The critical coupling of a well with an algebraic tail in three dimensions

(a) A particle in three dimensions has H = p² − λv, with ħ = 1, v = y²(1 + y) and y = 1/(1 + r²). Enclose the coupling λ₁ above which it has a negative level.
(b) As in (a), with v = y²(1 + 2y).
(c) As in (a), with v = y²(1 + 3y).

Bounds are rounded outwards (lower ones down, upper ones up), and β is rounded up. Gaps and percentages come from the rounded numbers as printed.

(a) The lowest state f is radial. Here ∇²f = f″ + 2f′/r, with weight r². Below, f, g, h and both sides of the rule for −∇² carry an unwritten factor √y, which gives the zero-energy decay. Let G invert f ↦ −∇²f; here −∇² takes yⁿ to (4n + 2)[(n + 3/2)yⁿ⁺² − nyⁿ⁺¹]. Then 1/λ₁ is the top eigenvalue of the positive Birman–Schwinger operator K = Gv. The trace of K is ∫rv dr = 3/4, so λ₁ ≥ 4/3 > 1.333333.

For f > 0 and g = Kf, −∇²g = vf, so Barta's inequality and the Rayleigh quotient of g give inf f/g ≤ λ₁ ≤ ∫vfg/∫vg². Integrals use ∫yⁿ⁺¹/∫yⁿ = (2n − 1)/(2(n + 1)) with that factor squared and the weight, in units of ∫y².

With f = 1, vf = y² + y³ and g = (1/15)h, where h = 7 + y.
  (7 + y)(f/g − 15/8) = 15/8 − 15y/8 = (15/8)(1 − y) ≥ 0
  ∫vfh = 7 + 4 + 5/16 = 181/16
  ∫vh² = 49 + 63/2 + 75/16 + 7/32 = 2733/32
So λ₁ ≥ 15/8 = 1.875 and λ₁ ≤ 15·(181/16)/(2733/32) = 1810/911 < 1.986828.

With f = 7 + y, vf = 7y² + 8y³ + y⁴ and g = (1/105)h, where h = 365 + 60y + 3y².
  (365 + 60y + 3y²)(f/g − 157/80) = 299/16 − 51y/4 − 471y²/80 = (1 − y)(1491/80 + 471y/80) + 1/20 ≥ 0
  ∫vfh = 2555 + 1670 + 2165/8 + 147/8 + 63/128 = 577855/128
  ∫vh² = 133225 + 177025/2 + 123975/8 + 21525/16 + 7749/128 + 297/256 = 61092195/256
So λ₁ ≥ 157/80 = 1.9625 and λ₁ ≤ 105·(577855/128)/(61092195/256) < 1.986335.

By the trace, K's other eigenvalues are at most 3/4 − 4072813/8089970 ≤ 0.25 = β. This f has ∫vf² = 49 + 63/2 + 75/16 + 7/32 = 2733/32, and Temple's inequality for K gives λ₁ ≥ (∫vfg − β∫vf²)/(∫vg² − β∫vfg) = (115571/2688 − 0.25·(2733/32))/(4072813/188160 − 0.25·(115571/2688)) > 1.986255.

So 1.986255 ≤ λ₁ ≤ 1.986335, a gap of 0.0040% of λ₁ itself. Numerically (uncertified) λ₁ ≈ 1.9863152. On the same scale the lower bounds 1.333333, 1.875000, 1.962500 and 1.986255 miss it by 33%, 5.6%, 1.2% and 0.0030%, and the upper bounds 1.986828 and 1.986335 by 0.026% and 0.0010%.

(b) The trace of K is ∫rv dr = 1, so λ₁ ≥ 1.

With f = 1, vf = y² + 2y³ and g = (1/15)h, where h = 9 + 2y.
  (9 + 2y)(f/g − 15/11) = 30/11 − 30y/11 = (30/11)(1 − y) ≥ 0
  ∫vfh = 9 + 10 + 5/4 = 81/4
  ∫vh² = 81 + 99 + 95/4 + 7/4 = 411/2
So λ₁ ≥ 15/11 > 1.363636 and λ₁ ≤ 15·(81/4)/(411/2) = 405/274 < 1.478103.

With f = 9 + 2y, vf = 9y² + 20y³ + 4y⁴ and g = (1/35)h, where h = 209 + 52y + 4y².
  (209 + 52y + 4y²)(f/g − 77/53) = 602/53 − 294y/53 − 308y²/53 = (1 − y)(602/53 + 308y/53) ≥ 0
  ∫vfh = 1881 + 2324 + 1195/2 + 63 + 21/8 = 38945/8
  ∫vh² = 43681 + 54549 + 29905/2 + 4011/2 + 1113/8 + 33/8 = 461325/4
So λ₁ ≥ 77/53 > 1.452830 and λ₁ ≤ 35·(38945/8)/(461325/4) = 54523/36906 < 1.477348.

By the trace, K's other eigenvalues are at most 1 − 36906/54523 ≤ 0.33 = β. This f has ∫vf² = 81 + 99 + 95/4 + 7/4 = 411/2, and Temple's inequality for K gives λ₁ ≥ (∫vfg − β∫vf²)/(∫vg² − β∫vfg) = (7789/56 − 0.33·(411/2))/(18453/196 − 0.33·(7789/56)) > 1.477233.

So 1.477233 ≤ λ₁ ≤ 1.477348, a gap of 0.0078% of λ₁ itself. Numerically (uncertified) λ₁ ≈ 1.4773195. On the same scale the lower bounds 1.000000, 1.363636, 1.452830 and 1.477233 miss it by 32%, 7.7%, 1.7% and 0.0059%, and the upper bounds 1.478103 and 1.477348 by 0.053% and 0.0019%.

(c) The trace of K is ∫rv dr = 5/4, so λ₁ ≥ 4/5 = 0.8.

With f = 1, vf = y² + 3y³ and g = (1/15)h, where h = 11 + 3y.
  (11 + 3y)(f/g − 15/14) = 45/14 − 45y/14 = (45/14)(1 − y) ≥ 0
  ∫vfh = 11 + 18 + 45/16 = 509/16
  ∫vh² = 121 + 429/2 + 1035/16 + 189/32 = 12995/32
So λ₁ ≥ 15/14 > 1.0714 and λ₁ ≤ 15·(509/16)/(12995/32) = 3054/2599 < 1.1751.

By the trace, K's other eigenvalues are at most 5/4 − 2599/3054 ≤ 0.4 = β. This f has ∫vf² = 1 + 3/2 = 5/2, and Temple's inequality for K gives λ₁ ≥ (∫vfg − β∫vf²)/(∫vg² − β∫vfg) = (509/240 − 0.4·(5/2))/(2599/1440 − 0.4·(509/240)) = 8070/6887 > 1.1717.

So 1.1717 ≤ λ₁ ≤ 1.1751, a gap of 0.29% of λ₁ itself. Numerically (uncertified) λ₁ ≈ 1.17423. On the same scale the lower bounds 0.8000, 1.0714 and 1.1717 miss it by 32%, 8.8% and 0.22%, and the upper by 0.074%.